How low can the lattice energy of rigid-ion K₃P be, over all crystal structures?

Ions are modelled as classical hard spheres with central point charges: K⁺ of radius 1.4 Å and P³⁻ of radius 2.1 Å. Two ions that don't overlap have the energy Z_i Z_j/r, with r in Å, so the unit is e²/(4πε₀ Å), about 14.4 eV. The radii only define a model, which needn't reproduce a real compound. Bound E₀, the infimum of the Ewald energy per formula unit over all periodic arrangements with the composition K₃P, at any density and with any cell.

Bounds are rounded outwards (lower ones down, upper ones up). Gaps and the bounds on M come from the printed energy bounds.

Onsager spreads each charge over its ion's surface. By Newton's theorem no pair energy changes, and the total with the self-energies Z²/(2R) is a nonnegative field energy. So E₀ ≥ −(3/1.4 + 9/2.1)/2 ≈ −(2.1429 + 4.2857)/2 ≥ −3.215. Shells of like sign may overlap, since that only lowers their repulsion. So the cations' shells can grow by δ if the anions' shrink by δ. The best δ solves 3/(1.4 + δ)² = 9/(2.1 − δ)², and δ = −0.12 gives E₀ ≥ −(3/1.28 + 9/2.22)/2 ≈ −(2.3438 + 4.0541)/2 ≥ −3.199.

The contact distances are K–K 2.8, K–P 3.5, P–P 4.2, and the radius ratio is 0.67. Each structure type (or its antitype) below has its free parameters tuned within a range and is shrunk until ions touch. Only the nearest shells are listed.
type | P around K | touching, to 0.5% | volume (Å³) | E, at most
BiF₃ | 2.67 at 3.50, 2 at 4.04 | K–P | 132 | −2.736
AuCu₃ | 4 at 3.50, 8 at 6.06 | K–P | 121 | −2.733
Y(OH)₃ (c/a = 0.63) | 3 at 3.50, 1 at 5.47 | K–P | 189 | −2.698
Na₃As (c/a = 1.63) | 1.67 at 3.50, 2 at 3.78 | K–P | 157 | −2.678
Li₃N (c/a = 1.16) | 2.67 at 3.50, 6 at 7.00 | K–P | 223 | −2.670
ReO₃ | 2 at 3.50, 8 at 7.83 | K–P | 343 | −2.558
The first is Fm-3m with a = 8.083, P at (0, 0, 0), K at (1/2, 1/2, 1/2) and (1/4, 1/4, 1/4).
The BiF₃ type lies 0.463 above the better smearing bound. No shells overlap in it, so all of that is field energy.

More generally, replace each pair energy by a smooth h_ij(r) that is no larger beyond contact. If the matrix of Fourier transforms ĥ_ij(k) is positive semidefinite, the sum of h over all pairs and self-pairs is a sum of squares over k, so E₀ ≥ −[3h_KK(0) + h_PP(0)]/2. A semidefinite program takes h_ij as a Gaussian-smoothed pair energy plus a polynomial in r² times a Gaussian, and interval arithmetic verifies it. Its dual is the relaxed optimum, a set of neighbour shells (uncertified, and counted only above 0.02 neighbours) that no crystal need have. Gaps are relative to the best lattice energy found.
method | P touching K | h_KK(0), h_PP(0) | lower bound | gap | seconds (per Gaussian width)
ionic radii | – | 0.7143, 4.2857 | −3.215 | 18% | –
shifted radii | – | 0.781, 4.054 | −3.199 | 17% | –
degree 3 | 4.99 | 0.6707, 3.9297 | −2.971 | 8.6% | 0.2
degree 7 | 4.7 | 0.6836, 3.7149 | −2.883 | 5.4% | 0.2
degree 15 | 4.59 | 0.675, 3.728 | −2.877 | 5.2% | 0.6
degree 23 | 4.59 | 0.675, 3.728 | −2.877 | 5.2% | 0.9
So −2.877 ≤ E₀ ≤ −2.736.

nearest shells | relaxed optimum | BiF₃ type
K around K | 8.45 at 3.43, 18.6 at 5.52 | 5.33 at 3.50, 4 at 4.04
P around K | 4.59 at 3.50, 10.3 at 6.40 | 2.67 at 3.50, 2 at 4.04
P around P | 13.2 at 5.50, 4.79 at 8.17 | 12 at 5.72, 6 at 8.08
Without the hard cores between like charges, the gap grows by less than a hundredth of itself.

Write E = −3M/3.5, so that M is the Madelung constant at the contact distance. The BiF₃ type has M ≥ 3.192, and no arrangement of these ions has M > 3.357.